Hydrogen in a hard sphere with a magnetic field

In atomic units and without spin, H = ½(p + A)² − 1/r, with A = 0.05(−y, x, 0), in the continuum ball r < 6, with ψ = 0 at its wall. Enclose E, the lowest level with L_z = −1 and even parity in z. Levels are counted within that sector.

Bounds are rounded outwards (lower ones and floors down, upper ones up). Gaps come from the printed numbers.

Split off U = 0.00125(x² + y²), which is at least 0 in the ball. The rest, including 0.05L_z, separates, and local energies bound its first levels:
level | orbital | at least
1 | 2p | −0.1056
2 | 4f | 0.3715
3 | 3p | 0.3715

Try f = r(6 − r)Y(1, −1), where Y(ℓ, m) are normalized spherical harmonics with Condon–Shortley signs.
  (x² + y²)Y(1, −1) = r²[(4/5)Y(1, −1) − (2√14/35)Y(3, −1)], and ⟨r²⟩ = 15.
With ⟨½p²⟩ = 7/24 and ⟨1/r⟩ = 7/24, E ≤ 7/24 − 7/24 − 0.05 + 0.015 ≤ −0.0350, and the variance is 0.04578. Temple's bound E ≥ ⟨H⟩ − variance/(ρ − ⟨H⟩) needs a floor ρ under level 2 but above ⟨H⟩, and 0.3715 is one.

With ρ = 0.3715 as the floor for level 2, the single function f gives E ≥ −0.03500 − 0.04578/0.4065 ≥ −0.15. Two orthogonal functions, each normalized, do better:
function | row of H | row of H² | coefficient
r(6 − r)Y(1, −1) | −0.0350, 0.1791 | 0.04700, 0.15935 | 5
r(6 − r)(r − 15/4)Y(1, −1) | 0.1791, 0.4976 | 0.15935, 0.75466 | −1
That mixture has ⟨H⟩ ≈ −2.1684/26 ≈ −0.0834, ⟨H²⟩ ≈ 0.33616/26 ≈ 0.01293 and variance 0.00597, so −0.097 ≤ E ≤ −0.083.

Lehmann's lower bound is Temple's for the best mixture. Here it and Ritz's upper bound use polynomials in r, x, y and z that vanish at the wall, and Δ ≈ 0.475 is the distance to level 2.
degree | functions | Lehmann from 0.3715 | Ritz | gap/Δ | seconds, given the matrices
2 | 1 | −0.15 | −0.03 | 0.25 | 0.004
3 | 2 | −0.0964 | −0.0896 | 0.014 | 0.003
4 | 4 | −0.0960 | −0.0949 | 0.0023 | 0.003
5 | 6 | −0.095142 | −0.095121 | 4.4e-5 | 0.004
6 | 9 | −0.09512553 | −0.09512489 | 1.3e-6 | 0.006
8 | 16 | −0.09512493667 | −0.09512493626 | 8.6e-10 | 0.005

The best function has ⟨x² + y²⟩ ≈ 8.26 (f has 12.0), and its largest weights are 0.999954 on Y(1, −1) and 4.6e-5 on Y(3, −1) (uncertified).

Scaling the applied field:
factor | steps in s | level 2's floor before | after | lower | upper
0.1 | 0 | 0.4165 | 0.4165 | −0.060451 | −0.060450
0.3 | 0 | 0.4065 | 0.4065 | −0.069609 | −0.069608
0.7 | 0 | 0.3865 | 0.3865 | −0.085419 | −0.085418
1 | 0 | 0.3715 | 0.3715 | −0.095125 | −0.095124
1.3 | 0 | 0.3565 | 0.3565 | −0.103049 | −0.103048